Choosing moments to bound the energy of a nine-site piece of the triangular lattice in the attractive Hubbard model

The sites, with one orbital each, lie on a triangular grid:

 1   2   3
   4   5   6   7
 8           9

The 13 nearest-neighbour bonds are 1–2–3, 4–5–6–7, 1–4, 2–4, 2–5, 3–5, 3–6, 4–8, 6–9 and 7–9. The Hamiltonian is H = −t Σ hᵢⱼ + U Σ nᵢ↑nᵢ↓, where hᵢⱼ = Σσ (c†ᵢσ cⱼσ + h.c.) hops along a bond. Here t = −1 and U = −4, so energies are in units of |t|.

E₀ is the lowest energy of this finite lattice model with nine electrons. Which of 11 families of constraints raise a lower bound on it most?

Bounds are rounded outwards (lower ones down, upper ones up). Unless stated otherwise, gaps and percentages come from the printed numbers.

The one-electron levels are −2, −1.811, −1 (twice), −0.725, 0.248, 0.890, 2.075 and 3.322, so nine free electrons leave an open shell, with one in the orbital at −0.725, at a total of −12.35. With the interaction, the best determinant found gives E₀ ≤ −22.474, and a Lanczos vector of spin 1/2 over 15,876 determinants gives E₀ ≤ −23.620. Their difference, 1.146, serves as the correlation energy.

A ground state chosen with total Sᶻ = ½ makes the matrix ⟨A†B⟩ positive semidefinite for A, B in any list of operators, and has ⟨A†(Σnᵢ − 9)⟩ = ⟨A†(Sᶻ − ½)⟩ = 0, so the least ⟨H⟩ under these conditions is a lower bound. The first list has 1, cᵢσ, nᵢ, nᵢ↑nᵢ↓, cᵢ↑cᵢ↓, the spins Sᵢ and their adjoints. Averaging over the symmetry (7↔9) leaves 398 unknown moments, and the bound is −28.347, which up to rounding is the free value plus U for four pairs. No state has the optimal moments found. They make site 6 empty, single and double with probabilities p₀ = 0.385, p₁ = 0.000 and p₂ = 0.615, for which Cauchy–Schwarz limits √(⟨h₃₆⟩² + ⟨h₅₆⟩² + ⟨h₆₇⟩² + ⟨h₆₉⟩²) to √(8p₁)(√p₀ + √p₂) = 0.00, yet they have √(0.871² + 0.824² + 1.016² + 1.016²) = 1.87.

At site 3 the equations of motion are
  [c₃↑, H] = c₂↑ + c₅↑ + c₆↑ − 4n₃↓c₃↑,
  [n₃↓c₃↑, H] = −4n₃↓c₃↑ + (n₃↓c₂↑ − S⁻₃c₂↓ + c†₂↓c₃↑c₃↓) + (n₃↓c₅↑ − S⁻₃c₅↓ + c†₅↓c₃↑c₃↓) + (n₃↓c₆↑ − S⁻₃c₆↓ + c†₆↓c₃↑c₃↓).
They suggest some of these 11 candidates, each taken together with adjoints, spin-rotated images and i ↔ j:
- Hubbard operators: nᵢ↓cᵢ↑ on the 9 sites
- bond hops: c†ᵢσ cⱼσ′ on the 13 bonds
- bond pairs: cᵢσ cⱼσ′ on the 13 bonds
- spin-dressed electrons: Sᶻᵢcⱼ↑ + S⁻ᵢcⱼ↓ on the 13 bonds
- charge-dressed electrons: nᵢcⱼ↑ on the 13 bonds
- pair-dressed holes: c†ⱼ↓cᵢ↑cᵢ↓ on the 13 bonds
- spin twists: Sᵢ×Sⱼ on the 13 bonds
- spin-dressed Hubbard operators: Sᶻᵢ(nⱼ↓ − ½)cⱼ↑ + S⁻ᵢ(nⱼ↑ − ½)cⱼ↓ on the 13 bonds
- distant pair dressings: c†ₖ↓cᵢ↑cᵢ↓ on the 12 pairs i, k two bonds apart
- two-site density matrices: ρ ⪰ 0 on the 13 bonds
- three-site density matrices: ρ ⪰ 0 on the 20 connected triples

Each round tries every candidate left. The table gives the share of the remaining gap that it closes, and the best is kept. A row ends when its family is kept, and too large means over 3500 moments. Nothing tried in round 3 reaches 2%, so we stop there. Figures for sets whose bounds aren't printed use unrounded values.

candidate | round 1 | round 2 | round 3
Hubbard operators | 77%
bond hops | 74% | 17% | too large
bond pairs | 0% | 0% | too large
spin-dressed electrons | 49% | 20% | too large
charge-dressed electrons | 0% | 35% | too large
pair-dressed holes | 0% | 27% | too large
spin twists | 0% | 0% | too large
spin-dressed Hubbard operators | 9% | 8% | too large
distant pair dressings | 0% | 10% | too large
two-site density matrices | 41% | 12% | 0%
three-site density matrices | 70% | 46%

round | added | moments | largest block | seconds for the kept set | E₀ ≥ | gap/correlation energy
1 | Hubbard operators | 570 | 23 | 0.2 | −24.707 | 95%
2 | three-site density matrices | 3471 | 23 | 22 | −24.204 | 51%

The charge-dressed electrons work together with the Hubbard operators: they raise the bound by under 0.001 in round 1, but by 0.381 in round 2. Once the Hubbard operators are in, the gain from bond hops falls from 3.477 to 0.189.

Here are some uncertified moments of the optima found, beside the symmetry-averaged trial state's. Spin correlations are left out where the energy needn't fix them yet.

moment | round 1 | round 2 | trial state
⟨n₁⟩ | 0.839 | 0.754 | 0.485
⟨n₂⟩ | 1.201 | 1.190 | 1.457
⟨n₃⟩ | 1.014 | 1.003 | 0.890
⟨n₄⟩ | 1.101 | 1.108 | 1.153
⟨n₅⟩ | 1.134 | 1.157 | 1.137
⟨n₁↑n₁↓⟩ | 0.332 | 0.279 | 0.126
⟨n₂↑n₂↓⟩ | 0.465 | 0.453 | 0.585
⟨n₃↑n₃↓⟩ | 0.392 | 0.360 | 0.276
⟨n₄↑n₄↓⟩ | 0.400 | 0.396 | 0.392
⟨n₅↑n₅↓⟩ | 0.444 | 0.421 | 0.382
⟨h₁₂⟩ | −0.948 | −0.861 | −0.879
⟨h₁₄⟩ | −0.817 | −0.753 | −0.649
⟨h₂₃⟩ | −0.767 | −0.814 | −0.552
⟨h₂₄⟩ | −0.674 | −0.723 | −0.797
⟨h₂₅⟩ | −0.655 | −0.673 | −0.802
⟨S₁·S₂⟩ | – | −0.045 | −0.049
⟨S₁·S₄⟩ | – | −0.038 | −0.024
⟨S₂·S₃⟩ | – | −0.042 | −0.021
⟨S₂·S₄⟩ | – | −0.030 | −0.041

The mean occupations per one-electron orbital, each rounded on its own, are:

level | round 1 | round 2 | trial state
−2.000 | 1.934 | 1.908 | 1.888
−1.811 | 1.876 | 1.897 | 1.871
−1.000 | 1.600 | 1.633 | 1.754
−0.725 | 1.276 | 1.231 | 1.127
0.248 | 0.348 | 0.294 | 0.170
0.890 | 0.232 | 0.234 | 0.188
2.075 | 0.094 | 0.117 | 0.158
3.322 | 0.040 | 0.053 | 0.090

With the multipliers checked in interval arithmetic, the families kept give −24.204 ≤ E₀ ≤ −23.620. For other values of U, here is the bracket with the first list and Hubbard operators, and the share of it that one more family closes. Families that would need 1800 moments or more in the original model are left out.

U | −8 | −2 | 1 | 2 | 4 | 8 | 16
E₀ ≤ | −37.635 | −17.521 | −10.177 | −8.327 | −5.639 | −3.219 | −1.700
E₀ ≥ | −39.290 | −18.015 | −10.383 | −9.032 | −7.135 | −4.886 | −2.875
bond hops | 10% | 29% | 36% | 33% | 25% | 24% | 23%
bond pairs | 0% | 0% | 1% | 6% | 6% | 6% | 6%
spin-dressed electrons | 14% | 33% | 76% | 72% | 65% | 72% | 81%
charge-dressed electrons | 32% | 45% | 40% | 26% | 18% | 16% | 14%
pair-dressed holes | 28% | 32% | 29% | 18% | 10% | 7% | 5%
spin twists | 0% | 0% | 0% | 0% | 0% | 0% | 0%
spin-dressed Hubbard operators | 6% | 10% | 17% | 17% | 19% | 34% | 68%
distant pair dressings | 12% | 12% | 10% | 3% | 1% | 0.5% | 0.1%
two-site density matrices | 16% | 14% | 17% | 12% | 9% | 10% | 12%